A ring of 26 squares around 1/2 of a flux quantum

· · · · A · ·
· · · B C D ·
E F G H I J K
L M ○ N O P Q
R S T U V · ·
· W X Y Z · ·

A flux f = 1/2 threads the hole ○, and the lettered unit squares are field-free, with Neumann walls. Bound the lowest eigenvalue λ₁ of the continuum magnetic Laplacian.

Bounds, including those on the difference between two levels, are rounded outwards (lower ones down, upper ones up). Gaps and that difference come from the printed bounds.

For an upper bound, let ψ have constant modulus, and let its phase change only across the strips from the hole to the outside: G of length 1; LM and TX of length 2; NOPQ of length 4. They add like resistors, to Σ1/length = 9/4, so λ₁ ≤ π²/(26×9/4) ≤ 0.169.

From below, split ψ into its means on the squares and a remainder, which costs at least π². That gives 1/λ₁ ≤ 1/a + 1/π², where a is the lowest level of the squares' graph Laplacian, with the phase π on ST and WX. Less 0.0412, that matrix has these Gaussian pivots:

square | neighbours | diagonal | pivot
A | C | 0.9588 | 0.959
B | C H | 1.9588 | 1.959
C | A B D I | 3.9588 | 2.405
D | C J | 1.9588 | 1.543
E | F L | 1.9588 | 1.959
F | E G M | 2.9588 | 2.448
G | F H | 1.9588 | 1.550
H | B G I N | 3.9588 | 2.666
I | C H J O | 3.9588 | 2.827
J | D I K P | 3.9588 | 2.673
K | J Q | 1.9588 | 1.585
L | E M R | 2.9588 | 2.305
M | F L S | 2.9588 | 1.697
N | H O U | 2.9588 | 2.450
O | I N P V | 3.9588 | 2.873
P | J O Q | 2.9588 | 1.911
Q | K P | 1.9588 | 0.425
R | L S | 1.9588 | 1.327
S | M R T W | 3.9588 | 1.983
T | S U X | 2.9588 | 2.455
U | N T V Y | 3.9588 | 2.924
V | O U Z | 2.9588 | 1.467
W | S X | 1.9588 | 1.344
X | T W Y | 2.9588 | 1.407
Y | U X Z | 2.9588 | 1.476
Z | V Y | 1.9588 | 0.00017

All 26 are positive, so a > 0.0412 and λ₁ ≥ 0.0410. On Crouzeix–Raviart triangles of diameter h:

h | edges | Liu's bound | linear Ritz | gap/Ritz | time
1 | 171 | 0.0446 | 0.0564 | 21% | 20 ms
1/2 | 654 | 0.0476 | 0.0524 | 9.2% | 40 ms
1/4 | 2556 | 0.0489 | 0.0509 | 3.9% | 70 ms
1/8 | 10104 | 0.04950 | 0.05025 | 1.5% | 0.3 s

Given Liu's bound on a higher level, Lehmann–Goerisch with quartic elements encloses two.

f | graph bound | given | λ₁ | λ₂ | strips' bound
1/12 | 0.00180 | λ₃ ≥ 0.413 | 0.002219 to 0.002220 | 0.1785 to 0.1786 | π²/2106 ≤ 0.00469
1/6 | 0.00711 | λ₃ ≥ 0.414 | 0.008708 to 0.008709 | 0.1691 to 0.1692 | 2π²/1053 ≤ 0.0188
1/4 | 0.0153 | λ₃ ≥ 0.414 | 0.01890 to 0.01891 | 0.1549 to 0.1550 | π²/234 ≤ 0.0422
1/3 | 0.0258 | λ₃ ≥ 0.415 | 0.03158 to 0.03159 | 0.1382 to 0.1384 | 8π²/1053 ≤ 0.0750
5/12 | 0.0360 | λ₃ ≥ 0.415 | 0.04397 to 0.04398 | 0.1230 to 0.1231 | 25π²/2106 ≤ 0.118
1/2 | 0.0410 | λ₃ ≥ 0.415 | 0.04986 to 0.04987 | 0.1161 to 0.1162 | 2π²/117 ≤ 0.169

At f = 1/2 they avoid crossing by 0.0662 to 0.0664, and the lower quartic state has these probabilities, in percent and uncertified:

   ·    ·    ·    ·  6.6    ·    ·
   ·    ·    ·  5.0  6.2  6.9    ·
<0.1  0.1  1.4  4.1  5.8  6.9  7.5
 0.2  0.2    ○  4.2  5.4  6.7  7.5
 0.6  1.1  2.4  3.9  4.8    ·    ·
   ·  1.8  2.6  3.7  4.4    ·    ·